Three gravitating masses, 2, 3 and 12

In the 3D continuum (ħ = 1), three particles with masses 2, 3 and 12 have
H = p₁²/4 + p₂²/6 + p₃²/24 − 6/r₁₂ − 24/r₁₃ − 36/r₂₃.
E is the bottom of the spectrum at zero total momentum.

Final and intermediate bounds are rounded outwards (lower ones down, upper ones up), with their coefficients rounded in the safe direction and the minima after the result to the nearest. Gaps come from the printed bounds.

1. Pairs. If the momentum k is conjugate to a separation r, then ak² − g/r is a hydrogen atom, so at least −g²/(4a). A sum of such terms is at least the sum of their minima. If each particle splits its kinetic energy equally among its pairs, they get a = 5/24, 7/48, 5/48, and E ≥ −(36/(5/24) + 576/(7/48) + 1296/(5/48))/4 = −144936/35 ≥ −4142.

2. Pairs at zero total momentum. Each of these momenta is conjugate to its pair's separation, and is squared using p₁ + p₂ + p₃ = 0:
k₁₂ = 0.8p₁ − p₂/5, k₁₂² = 0.8p₁² + p₂²/5 − 0.16p₃²
k₁₃ = 0.94p₁ − 0.06p₃, k₁₃² = 0.94p₁² − 0.0564p₂² + 0.06p₃²
k₂₃ = 0.82p₂ − 0.18p₃, k₂₃² = −0.1476p₁² + 0.82p₂² + 0.18p₃²
The kinetic energy is at least 0.0622k₁₂² + 0.245k₁₃² + 0.204k₂₃², term by term:
p₁²: 0.8·0.0622 + 0.94·0.245 − 0.1476·0.204 ≤ 1/4
p₂²: 0.2·0.0622 − 0.0564·0.245 + 0.82·0.204 ≤ 1/6
p₃²: −0.16·0.0622 + 0.06·0.245 + 0.18·0.204 ≤ 1/24
So E ≥ −(36/0.0622 + 576/0.245 + 1296/0.204)/4 ≥ −2321.

3. Local energy. The positive ψ = exp(−7.2r₁₂ − 288r₁₃/7 − 86.4r₂₃) cancels every 1/r, and by Barta's inequality E is at least the least value of
Hψ/ψ = −21.6 − 3456/7 − 1555.2 − (5184/35)·cos θ₁ − 207.36·cos θ₂ − (10368/35)·cos θ₃,
where θᵢ is the triangle's angle at i. With unit vectors eᵢ along the opposite sides, taken round the triangle, Σ wᵢ cos θᵢ = w₁w₂w₃(Σ 1/wᵢ² − |Σ eᵢ/wᵢ|²)/2. Dropping the square leaves ((10368/35)·207.36/(5184/35) + (10368/35)·(5184/35)/207.36 + 207.36·(5184/35)/(10368/35))/2 = 89424/245. So E ≥ −2436.

4. A trial state. Any state's mean energy bounds E from above. Put r₁₂ = x + y, r₁₃ = x + z, r₂₃ = y + z, with volume r₁₂r₁₃r₂₃ dx dy dz. For the weight exp(−αx − βy − γz), let Π = αβγ. In units of 1/Π³, the overlap (the integral of 1) is 2(α + β + γ)(αβ + αγ + βγ) − 4Π, and the integral of 1/r₁₂ is 2α²β² + (α + β + γ)Π. By parts, ψ = e^(−F) has ⟨p²⟩ = ⟨∇²F⟩/2. Take ψ = exp(−r₁₂/2 − 2r₁₃ − 4r₂₃).
ψ² has (α, β, γ) = (5, 9, 12), Π = 540 and overlap 2·26·213 − 4·540 = 8916. 1/r₁₂ gives 2·45² + 14040 = 18090, 1/r₁₃ gives 2·60² + 14040 = 21240 and 1/r₂₃ gives 2·108² + 14040 = 37368.
Then p₁² gives (1/2)·18090 + 2·21240 = 51525, p₂² gives (1/2)·18090 + 4·37368 = 158517 and p₃² gives 2·21240 + 4·37368 = 191952. The kinetic energy is (1/4)·51525 + (1/6)·158517 + (1/24)·191952 = 189195/4 and the net attraction is 6·18090 + 24·21240 + 36·37368 = 1963548.
Multiplying the exponents by λ gives ⟨H⟩ ≤ 5.3050λ² − 220.22λ. At λ ≈ 20.76, E ≤ −220.22²/(4·5.3050) ≤ −2285.

Result: −2321 ≤ E ≤ −2285. Relative to the trial state's total binding, 2285, the gaps are 81.3% (equal shares), 1.6% (tuned shares) and 6.6% (local energy). A large basis gives −2287 (uncertified), 34 above the lower bound and 2 below the upper.

In the trial state at λ = 20.76, ⟨p₁²⟩ ≈ 2490.6, ⟨p₂²⟩ ≈ 7662.3 and ⟨p₃²⟩ ≈ 9278.5. The pair terms of step 2 then average:
12: 0.0622·2040.4 − 6·42.121 ≈ −126, against the minimum −145
13: 0.245·2465.7 − 24·49.455 ≈ −583, against the minimum −588
23: 0.204·7585.6 − 36·87.008 ≈ −1585, against the minimum −1588

Second case. Three particles with masses 2, 3 and 12 have
H = p₁²/4 + p₂²/6 + p₃²/24 − 1/r₁₂ − 1/r₁₃ − 1/r₂₃.

1. Pairs. If each particle splits its kinetic energy equally among its pairs, they get a = 5/24, 7/48, 5/48, and E ≥ −(1/(5/24) + 1/(7/48) + 1/(5/48))/4 = −186/35 ≥ −5.315.

2. Pairs at zero total momentum.
k₁₂ = 0.6p₁ − 0.4p₂, k₁₂² = 0.6p₁² + 0.4p₂² − 0.24p₃²
k₁₃ = 0.8p₁ − p₃/5, k₁₃² = 0.8p₁² − 0.16p₂² + p₃²/5
k₂₃ = 2p₂/3 − p₃/3, k₂₃² = −2p₁²/9 + 2p₂²/3 + p₃²/3
The kinetic energy is at least 0.219k₁₂² + 0.194k₁₃² + 0.165k₂₃², term by term:
p₁²: 0.6·0.219 + 0.8·0.194 − (2/9)·0.165 ≤ 1/4
p₂²: 0.4·0.219 − 0.16·0.194 + (2/3)·0.165 ≤ 1/6
p₃²: −0.24·0.219 + 0.2·0.194 + (1/3)·0.165 ≤ 1/24
So E ≥ −(1/0.219 + 1/0.194 + 1/0.165)/4 ≥ −3.946.

3. Local energy. The positive ψ = exp(−1.2r₁₂ − 12r₁₃/7 − 2.4r₂₃) cancels every 1/r, and by Barta's inequality E is at least the least value of
Hψ/ψ = −0.6 − 6/7 − 1.2 − (36/35)·cos θ₁ − 0.96·cos θ₂ − (12/35)·cos θ₃,
where θᵢ is the triangle's angle at i. With unit vectors eᵢ along the opposite sides, taken round the triangle, Σ wᵢ cos θᵢ = w₁w₂w₃(Σ 1/wᵢ² − |Σ eᵢ/wᵢ|²)/2. Here that vector's length is at least 35/12 − 35/36 − 25/24 ≥ 0, so the cosine terms are largest on a line with particle 3 in the middle, where they give 36/35 + 0.96 − 12/35 = 288/175. So E ≥ −4.303.

4. A trial state. Take ψ = exp(−3r₁₂/2 − 5r₁₃/2 − 7r₂₃/2).
ψ² has (α, β, γ) = (8, 10, 12), Π = 960 and overlap 2·30·296 − 4·960 = 13920. 1/r₁₂ gives 2·80² + 28800 = 41600, 1/r₁₃ gives 2·96² + 28800 = 47232 and 1/r₂₃ gives 2·120² + 28800 = 57600.
Then p₁² gives (3/2)·41600 + (5/2)·47232 = 180480, p₂² gives (3/2)·41600 + (7/2)·57600 = 264000 and p₃² gives (5/2)·47232 + (7/2)·57600 = 319680. The kinetic energy is (1/4)·180480 + (1/6)·264000 + (1/24)·319680 = 102440 and the net attraction is 41600 + 47232 + 57600 = 146432.
Multiplying the exponents by λ gives ⟨H⟩ ≤ 7.3592λ² − 10.519λ. At λ ≈ 0.7147, E ≤ −10.519²/(4·7.3592) ≤ −3.758.

Result: −3.946 ≤ E ≤ −3.758. Relative to the trial state's total binding, 3.758, the gaps are 41.4% (equal shares), 5.0% (tuned shares) and 14.5% (local energy). A large basis gives −3.768 (uncertified).

In the trial state at λ = 0.7147, ⟨p₁²⟩ ≈ 6.6227, ⟨p₂²⟩ ≈ 9.6875 and ⟨p₃²⟩ ≈ 11.731. The pair terms of step 2 then average:
12: 0.219·5.0332 − 2.1359 ≈ −1.034, against the minimum −1.142
13: 0.194·6.0944 − 2.4251 ≈ −1.243, against the minimum −1.289
23: 0.165·8.8970 − 2.9574 ≈ −1.489, against the minimum −1.515